Umbrella motion of the phosphine cation

Let x measure the pyramidal distortion at P in the phosphine cation (SMILES [PH3+]), as mass-weighted distance from planarity along a relaxed path, in units of 0.91 √u Å. In cm⁻¹, on the whole line,

H = −20.4 d²/dx² + V, V = −4609x² + 4866x⁴.

V was fitted to CCSD(T)/def2-TZVPP energies for |x| ≤ 0.8 (rms error 20 cm⁻¹); the rounded numbers define H. Bound the lowest even and odd levels, E₀ and E₁, and their difference δ. All claims are about this model, not about experiment.

Bounds, including derived ones and any figure marked "at most", are rounded outwards (lower ones down, upper ones up). Widths, ratios and the percentage come from the printed numbers.

V has minima of −1091.4 at x = ±0.688, with harmonic quantum 867.3. A tangent to V as a function of x² is an oscillator that lies under it:

V ≈ −1102.5 + 23.432x² + 4866(x² − 0.476)².

Dropping the last term gives E₀ ≥ −1081, from −1102.5 + √(20.4·23.432). That falls short of the best upper bound below by 97% of the zero-point energy, 405.6. The tangent at x² = 0.493 gives E₁ ≥ −997, from −1182.7 + 3√(20.4·188.876).

Bazley and Fox keep part of what was dropped: R² ≥ RPR for any projector P. For that take

V = −10948.5 + 9989x² + 4866(x² − 1.5)².

Its oscillator has states |n⟩ at −10948.5 + 451.415(2n + 1), and R = x² − 1.5 has ⟨n|R|n⟩ = 0.02260(2n + 1) − 1.5 and ⟨n + 2|R|n⟩ = 0.02260√((n + 1)(n + 2)). The rest of V is 4866R². With P on the first N states of a given parity, only finitely many levels move. For N = 1, R|0⟩ = −1.477|0⟩ + 0.03196|2⟩, so the even block is

[124.0, −229.7; −229.7, −8686.5],

with lowest eigenvalue at least −8693; the first unmoved even level is −6886. The smaller of the two bounds E₀, and is still below the tangent bound. Upper ends in the table are Ritz values in the same N + 1 states.

N | E₀ | E₁ | δ | width/final δ | time
1 | [−8693, −113] | [−7792, −92] | [−7679, 8601] | 2600 | 7 ms
2 | [−6893, −324] | [−5996, −386] | [−5672, 6507] | 1900 | 7 ms
4 | [−3326, −628] | [−2448, −650] | [−1820, 2676] | 720 | 8 ms
6 | [−688.2, −685.0] | [−679.86, −679.41] | [5.1, 8.8] | 0.59 | 9 ms
8 | [−685.893, −685.793] | [−679.533, −679.508] | [6.26, 6.39] | 0.021 | 10 ms
10 | [−685.79864, −685.79831] | [−679.51106, −679.51084] | [6.28725, 6.28780] | 8.7×10⁻⁵ | 10 ms
12 | [−685.79832797, −685.79832707] | [−679.5108584, −679.5108569] | [6.2874686, 6.2874711] | 4.0×10⁻⁷ | 10 ms

The two brackets separate at N = 6. At N = 4 the lower bound on E₀ is off by at most 2700 and the upper one by at most 58. The last row also gives E₂ in [−67.888333, −67.888329] and E₃ in [84.210386, 84.210396]. Since E₀ < V(0) = 0, the ground state of the phosphine cation dips at planarity; the higher eigenvalues of the last row's matrices show that exactly 3 levels lie below the barrier. The splitting is 188.49 to 188.50 GHz. E₃ − E₂ is 24 times δ. The semiclassical estimate 867.3·exp(−3.623)/√(eπ) = 7.92, with the barrier integral at the harmonic level, is 1.26 times δ.

With the same V and other masses, and R chosen afresh for each:

change | kinetic coefficient | N | E₀ | δ | lower end/6.2874686
D for H throughout | 11.1 | 12 | [−784.712, −784.711] | [0.52600, 0.52603] | 0.0837
T for H throughout | 7.96 | 14 | [−829.671, −829.670] | [0.095451, 0.095453] | 0.0152

Gaps and ratios use the printed bounds unless stated. Intermediate decimals and uncertified values are each rounded from full precision. The final bounds are the row N = 12, and the worked block is the row N = 1.